Temple's bound by hand for the lowest S level of charges −1, −2, +4 with masses 8, 1, ∞

Particles 1, 2 and 3 have charges −1, −2, +4 and masses 8, 1, ∞, and move in continuous space. With ħ = 1,
H = p₁²/16 + p₂²/2 − 4/r₁ − 8/r₂ + 2/r₁₂,
where r₁ and r₂ are measured from particle 3.
The S sector has L = 0 and even parity. Its continuum starts at E∞ = −64, the 1s energy of the pair (1, 3). Enclose its lowest level E₁ with a single exponential, relative to the binding energy B = E∞ − E₁.

Bounds are rounded outwards (lower ones down, upper ones up). Gaps and the final percentages come from the printed numbers.

The next level. Removing the positive term 2/r₁₂ lowers the first levels to −96 (1s1s), −72 (1s2s) and −608/9 (1s3s). On 1s1s and 1s2s, r₁₂ has the matrix D ≈ [0.1949, −0.06835; −0.06835, 0.7519], and by Cauchy–Schwarz 1/r₁₂ is at least the operator that is D⁻¹ on them and 0 elsewhere (Bazley's projection). Adding 2D⁻¹ to their energies gives [−85.4004, 0.9635; 0.9635, −69.2525], with eigenvalues −85.46 and −69.20. 1s3s and the higher states stay put, so, rounding down, E₂ ≥ −69.2. With no level in between, (H − E₁)(H + 69.2) ≥ 0, which is Temple's E₁ ≥ ⟨H⟩ − σ²/(−69.2 − ⟨H⟩) for a state with ⟨H⟩ < −69.2 and variance σ².

An uncorrelated function. Take φ = exp(−32r₁ − 6.5r₂), with θᵢ the angle at particle i:
Hφ/φ = −85.125 − 1.5/r₂ + 2/r₁₂.
Here ⟨1/r₂⟩ = 6.5 and ⟨1/r₁₂⟩ ≈ 6.1607, so ⟨H⟩ ≈ −85.1250 − 9.7500 + 12.3214 = −82.5536, which rounds up to −82.553. Also ⟨1/r₁₂²⟩ ≈ 70.499, ⟨1/r₂²⟩ = 84.5 and ⟨1/(r₂r₁₂)⟩ = 381264/5929. The covariances of 1/r₂ and 1/r₁₂ are
[42.25, 24.26; 24.26, 32.54].
Weighted by the coefficients in Hφ/φ, the diagonal gives 95.1 + 130.2 and the cross terms −145.6, so σ² ≈ 79.7. Subtracting 79.7/13.353 gives −88.53 ≤ E₁ ≤ −82.553.

A correlated function. Take φ = exp(−32r₁ − 7.5r₂ + 1.2r₁₂):
Hφ/φ = −92.935 − 0.5/r₂ + 0.65/r₁₂ + 4.8 cos θ₁ + 9 cos θ₂.
Here ⟨1/r₂⟩ ≈ 6.3599, ⟨1/r₁₂⟩ ≈ 5.9256, ⟨cos θ₁⟩ ≈ 0.22268 and ⟨cos θ₂⟩ ≈ 0.95008, so ⟨H⟩ ≈ −92.9350 − 3.1800 + 3.8516 + 1.0689 + 8.5507 = −82.6438, which rounds up to −82.643. The covariances of 1/r₂, 1/r₁₂, cos θ₁ and cos θ₂ are
[41.60, 23.05, 0.7202, −0.4784; 23.05, 29.37, −0.08966, −0.3825; 0.7202, −0.08966, 0.3187, −0.01195; −0.4784, −0.3825, −0.01195, 0.01873].
Weighted by the coefficients in Hφ/φ, the diagonal gives 10.40 + 12.41 + 7.34 + 1.52 and the cross terms −20.20, so σ² ≈ 11.47. Subtracting 11.47/13.443 gives −83.497 ≤ E₁ ≤ −82.643.

For scale, a separate calculation with 126 Hylleraas terms gives −82.69094 ≤ E₁ ≤ −82.69039, whose upper end gives B ≈ 18.7. These are several choices of exp(−αr₁ − βr₂ + γr₁₂), some tuned on a coarse grid:
choice | α, β, γ | E₁ ≤ | σ² | E₁ ≥ | gap/B
hydrogenic | 32, 8, 0 | −81.152 | 183 | −96.5 | 0.82
tuned for ⟨H⟩ at γ = 0 | 31.5, 6.5, 0 | −82.555 | 82.8 | −88.76 | 0.33
tuned for Temple at γ = 0 | 32, 6.5, 0 | −82.553 | 79.7 | −88.53 | 0.32
tuned for ⟨H⟩ | 32, 7.5, 1.2 | −82.643 | 11.47 | −83.497 | 0.046
tuned for Temple | 32, 7.5, 1.2 | −82.643 | 11.47 | −83.497 | 0.046
exact cusps | 32, 8, 16/9 | −82.563 | 17.35 | −83.862 | 0.069

One more term, ψ = (1 + t f) exp(−32r₁ − 7.5r₂ + 1.2r₁₂), with t chosen for the lower bound:
f | t | E₁ ≤ | σ² | E₁ ≥ | gap/B
r₁₂² | −0.61 | −82.577 | 10.84 | −83.388 | 0.043
r₁r₂ cos θ₃ | 2.6 | −82.6758 | 7.49 | −83.232 | 0.030
(r₁ − r₂)² | 0.29 | −82.6466 | 11.01 | −83.466 | 0.044
r₂ | −0.18 | −82.6146 | 10.74 | −83.416 | 0.043
(r₁₂ − r₂) | 0.17 | −82.626 | 10.57 | −83.414 | 0.042
The table leaves out f = r₁₂, r₁r₂, r₁ and r₂², each of which removes under 3% of the lower bound's error. For f = r₁r₂ cos θ₃, in Lehmann's form, E₁ ≥ −69.2 + ‖(H + 69.2)ψ‖²/⟨ψ|H + 69.2|ψ⟩ ≈ −69.2 − (192.20 − 2.6008t + 0.47510t²)/(13.444 + 0.013905t − 0.0051947t²), which at t = 2.6 is at least −83.232.

Measured from −82.69039, that function's upper bound is 0.078% of B higher and its lower bound 2.9% lower, against 71% without repulsion. Bazley's small matrix itself gives E₁ ≥ −85.5, which is 15% lower.